At which order in the interaction does each density-matrix bound fail? Silylborane (H₃SiBH₂) with Si–H3 at 1.8 Å, (6e, 7o)

The model geometry is Cs, with these bond lengths in Å: B–Si 2.02; B–H1, B–H2 1.20; Si–H3 1.50; Si–H4, Si–H5 1.49. Angles: H3–Si–B 106°, H4–Si–B 114°, H1–B–Si 121°. Dihedrals: H3–Si–B–H1 −89°, H4–Si–B–H1 29°, H5–Si–B–H1 153°. From there Si–H3 is set to 1.8 Å, the pieces moving rigidly. H is the Coulomb Hamiltonian of 6 electrons in the 7 active orbitals of a ¹A′ CASSCF/cc-pVDZ solution, with 9 inner orbitals (7 a′, 2 a″) kept full. The orbitals listed are the canonical Hartree–Fock orbitals of this H. This finite model is defined by its integrals in double precision, and its lower bounds say nothing about the continuum.

Orbitals (Cs labels; main atomic weights):
1 (a′): σ(B–H); H1/H2 1s 50%, B 2s 28%
2 (a″): σ(B–H); B 2p 51%, H1/H2 1s 48%
3 (a′): σ(Si–H3); H3 1s 54%, Si 3p 36%
4 (a′): σ*(Si–H3); B 2p 47%, H3 1s 23%, non-valence 12%
5 (a′): σ*(Si–H3); B 2p 30%, Si 3p 27%, H3 1s 21%, non-valence 15%
6 (a′): σ*(B–H); H1/H2 1s 48%, B 2s 36%
7 (a″): σ*(B–H); H1/H2 1s 51%, B 2p 45%

The determinant Φ with occupations |2220000⟩ lies at −316.4586 hartree. E is H's lowest singlet eigenvalue, in millihartree (mEh) from there, and −E will be called the correlation energy. Now let F be Φ's Fock operator and H(λ) = F + λ(H − F), with integrals again in double precision. E(λ) is its lowest singlet eigenvalue minus ⟨Φ|H(λ)|Φ⟩. How do the lower bounds on E(λ)/λ² depend on λ?

Energy bounds are rounded outwards (lower ones down, upper ones up). The gaps and percentages that follow come from the printed numbers, and are rounded up where marked ≤.

⟨H⟩ is linear in the one- and two-electron density matrices (the moments), so its minimum under conditions that every state obeys is a lower bound, here certified in interval arithmetic. The minimizing moments are called the optimum. With annihilators a, occupations n = a†a and their total N, ⟨B†B⟩ ≥ 0 for any linear combination B of monomials aa (D), a†a† (Q) or a†a (G). For aaa (T1) or a†aa (T2), the three-electron terms cancel in ⟨B†B + BB†⟩ ≥ 0. The moments are spin-invariant, and obey the sum rules ⟨X(N − 6)⟩ = ⟨XS_z⟩ = 0 for X = 1 or a†a.

The orbital energies are −628, −502, −445, 289, 406, 666, 698 mEh. As λ → 0, E/λ² tends to the MP2 energy. In it, moving electrons i,j → a,b gives −c(x² + y² − xy)/Δ, with the repulsion integrals x = (i,a|j,b) and y = (i,b|j,a), the rise Δ in orbital energies, and c = 1, 2 or 4 orderings of the indices. The largest terms are:
1,2 → 6,7: (1,6|2,7) = 76 and (1,7|2,6) = 57, so −4×(76² + 57² − 76×57)/2494 = −7.5
3,3 → 4,5: (3,4|3,5) = 66, so −2×66²/1585 = −5.5
2,2 → 7,7: (2,7|2,7) = 97, so −97²/2400 = −3.9
1,1 → 6,6: (1,6|1,6) = 96, so −96²/2588 = −3.6
3,3 → 4,4: (3,4|3,4) = 69, so −69²/1468 = −3.2
3,3 → 5,5: (3,5|3,5) = 68, so −68²/1702 = −2.7
2,2 → 6,6: (2,6|2,6) = 72, so −72²/2336 = −2.2
From unrounded integrals, all terms add up to −33.76 (uncertified).

Bounds on E/λ², from above by the numerically exact full-CI state Ψ, with each gap as a share of that correlation energy. Pauli caps each spin orbital at one electron, and – was not solved. At λ = 2, the lowest state is no longer one that resembles Φ.
λ | weight of Φ | upper | D+Pauli | DQ | DG | DQG | DQG+T1 | DQG+T1+T2
1/32 | 0.99998 | −34.1358 | −34907 (102159%) | −84.9 (149%) | −35.589 (4.3%) | −35.051 (2.7%) | −34.2944 (0.46%) | –
1/16 | 0.99993 | −34.5252 | −17525 (50660%) | −84.9 (146%) | −35.991 (4.2%) | −35.447 (2.7%) | −34.6824 (0.46%) | –
1/8 | 0.9997 | −35.3312 | −8834 (24903%) | −85.1 (141%) | −36.837 (4.3%) | −36.272 (2.7%) | −35.4859 (0.44%) | −35.3314 (≤ 0.00057%)
1/4 | 0.9987 | −37.0613 | −4490 (12015%) | −85.7 (131%) | −38.693 (4.4%) | −38.056 (2.7%) | −37.2148 (0.41%) | −37.0616 (0.00081%)
1/2 | 0.9937 | −41.0807 | −2323 (5555%) | −87.3 (113%) | −43.09 (4.9%) | −42.249 (2.8%) | −41.2587 (0.43%) | −41.0818 (0.0027%)
1 | 0.959 | −52.3713 | −1255 (2296%) | −94.7 (81%) | −55.74 (6.4%) | −54.365 (3.8%) | −52.795 (0.81%) | −52.3816 (0.020%)
2 | 0.000 | −106.74 | −809 (658%) | −616 (477%) | −131.7 (23%) | −127.1 (19%) | −113.69 (6.5%) | −110.47 (3.5%)
−1/2 | 0.9970 | −28.6448 | −2568 (8865%) | −97.5 (240%) | −30.450 (6.3%) | −29.601 (3.3%) | −28.878 (0.81%) | −28.6453 (0.0017%)
−1 | 0.991 | −24.8829 | −1482 (5856%) | −143.0 (475%) | −27.20 (9.3%) | −25.967 (4.4%) | −25.244 (1.5%) | −24.8845 (0.0064%)
seconds at λ = 1 | – | – | 0.05 | 0.07 | 0.1 | 0.1 | 0.3 | 1.9

If a gap in E goes as λᵖ, then doubling λ multiplies the gap in E/λ² by 2ᵖ⁻².
conditions | λ | p
D+Pauli | 1/32 to 1/16 | 2 + log₂(17490.4748/34872.8642) = 1.0
DQ | 1/32 to 1/16 | 2 + log₂(50.3748/50.7642) = 2.0
DG | 1/32 to 1/16 | 2 + log₂(1.4658/1.4532) = 2.0
DQG | 1/32 to 1/16 | 2 + log₂(0.9218/0.9152) = 2.0
DQG+T1 | 1/32 to 1/16 | 2 + log₂(0.1572/0.1586) = 2.0
To judge by these couplings: D+Pauli fails already at first order; DQ, DG, DQG and DQG+T1 get the second-order (MP2) term wrong; DQG+T1+T2 is too tight to measure.

An eigenvalue is the least value of a condition's mean square over B with coefficients of norm 1. These are uncertified, like the moments below (– if above −10⁻⁵).
λ | 1/8 | 1/4 | 1/2 | 1 | 2 | −1/2 | −1
G at the DQ optimum | −0.0032 | −0.013 | −0.053 | −0.24 | −2.0 | −0.042 | −0.22
T1 at the DQG optimum | −0.00001 | −0.00007 | −0.00041 | −0.0026 | −0.097 | −0.00025 | −0.0011
T2 at the DQG optimum | −0.00003 | −0.00012 | −0.00063 | −0.0053 | −0.14 | −0.00064 | −0.0023

At λ = 1/4, the DQ optimum violates G, for example on orbitals 1, 2 [σ(B–H)]. Take B₁ = a†₁↑a₂↓ and B₂ = a†₂↑a₁↓.
rounded mean of | Ψ | DQ
B₁†B₁ = (1−n₁↑)n₂↓ = n₂↓ − n₁↑n₂↓ | 0.0002 | −0.0001
B₂†B₂ = n₁↓(1−n₂↑) = n₁↓ − n₁↓n₂↑ | 0.0002 | −0.0001
B₁†B₂ = a†₂↓a₁↑a†₂↑a₁↓ = −a†₂↑a†₂↓a₁↓a₁↑ | −0.0002 | −0.0009
The last column's −0.0001 for B₁ is already impossible, and the cross term makes it worse. For B = B₁ + B₂, ⟨B†B⟩ = −0.0001 − 0.0001 − 2×0.0009 = −0.0020, against 0.0000 in Ψ.

At λ = 1/4, the DQG optimum violates T1, for example on orbitals 2 [σ(B–H)], 3 [σ(Si–H3)] and 4, 5 [σ*(Si–H3)]. Take B₁ = a₄↓a₃↑a₂↑ and B₂ = a₅↓a₃↑a₂↑ (braces are anticommutators).
rounded mean of | Ψ | DQG
{B₁†, B₁} = n₂↑n₃↑n₄↓ + (1−n₂↑)(1−n₃↑)(1−n₄↓) = 1 − n₂↑ − n₃↑ − n₄↓ + n₂↑n₃↑ + n₂↑n₄↓ + n₃↑n₄↓ | 0.000066 | 0.000045
{B₂†, B₂} = n₂↑n₃↑n₅↓ + (1−n₂↑)(1−n₃↑)(1−n₅↓) | 0.000055 | 0.000001
{B₁†, B₂} = [n₂↑n₃↑ − (1−n₂↑)(1−n₃↑)]a†₄↓a₅↓ = −(1 − n₂↑ − n₃↑)a†₄↓a₅↓ | −0.000054 | −0.000059
In the last column the cross term's size exceeds the Cauchy–Schwarz limit √(0.000045×0.000001) = 0.000007. For B = B₁ + B₂, ⟨B†B + BB†⟩ = 0.000045 + 0.000001 − 2×0.000059 = −0.000072, against 0.000013 in Ψ.

At λ = 1/4, the DQG optimum violates T2, for example on orbitals 1, 2 [σ(B–H)] and 6, 7 [σ*(B–H)]. Take B₁ = a†₁↓a₆↓a₂↑ and B₂ = a†₁↓a₇↓a₁↑.
rounded mean of | Ψ | DQG
{B₁†, B₁} = (1−n₁↓)n₂↑n₆↓ + n₁↓(1−n₂↑)(1−n₆↓) = n₁↓ − n₁↓n₂↑ − n₁↓n₆↓ + n₂↑n₆↓ | 0.00025 | 0.00030
{B₂†, B₂} = n₁↑(1−n₁↓)n₇↓ + (1−n₁↑)n₁↓(1−n₇↓) | 0.00010 | 0.00002
{B₁†, B₂} = [(1−n₁↓) + n₁↓]a†₂↑a†₆↓a₇↓a₁↑ = a†₂↑a†₆↓a₇↓a₁↑ | −0.00014 | −0.00014
In the last column the cross term's size exceeds the Cauchy–Schwarz limit √(0.00030×0.00002) = 0.00008. For B = B₁ + 2B₂, ⟨B†B + BB†⟩ = 0.00030 + 4×0.00002 − 4×0.00014 = −0.00018, against 0.00009 in Ψ.

At λ = 2, the DQ optimum violates G, for example on orbitals 1, 2 [σ(B–H)]. Take B₁ = a†₂↓a₁↓ and B₂ = a†₁↑a₂↑.
rounded mean of | Ψ | DQ
B₁†B₁ = n₁↓(1−n₂↓) = n₁↓ − n₁↓n₂↓ | 0.461 | 0.066
B₂†B₂ = (1−n₁↑)n₂↑ = n₂↑ − n₁↑n₂↑ | 0.082 | −0.054
B₁†B₂ = a†₁↓a₂↓a†₁↑a₂↑ = a†₁↑a†₁↓a₂↓a₂↑ | 0.014 | −0.465
The last column's −0.054 for B₂ is already impossible, and the cross term makes it worse. For B = B₁ + B₂, ⟨B†B⟩ = 0.066 − 0.054 − 2×0.465 = −0.918, against 0.571 in Ψ.

At λ = −1, the DG optimum violates Q, for example on orbitals 1, 2 [σ(B–H)] and 6, 7 [σ*(B–H)]. Take B₁ = a†₆↑a†₇↓ and B₂ = a†₁↑a†₂↓.
rounded mean of | Ψ | DG
B₁†B₁ = (1−n₆↑)(1−n₇↓) = 1 − n₆↑ − n₇↓ + n₆↑n₇↓ | 0.99653 | 0.99633
B₂†B₂ = (1−n₁↑)(1−n₂↓) = 1 − n₁↑ − n₂↓ + n₁↑n₂↓ | 0.00076 | 0.00042
B₁†B₂ = a₇↓a₆↑a†₁↑a†₂↓ = a†₁↑a†₂↓a₇↓a₆↑ | 0.02241 | 0.02401
In the last column the cross term's size exceeds the Cauchy–Schwarz limit √(0.99633×0.00042) = 0.02046. For B = B₁ − 32B₂, ⟨B†B⟩ = 0.99633 + 1024×0.00042 − 64×0.02401 = −0.11023, against 0.34053 in Ψ.

The DQ gap is 13 times the DG gap with repulsion (λ = 1), and 51 times it with attraction (λ = −1).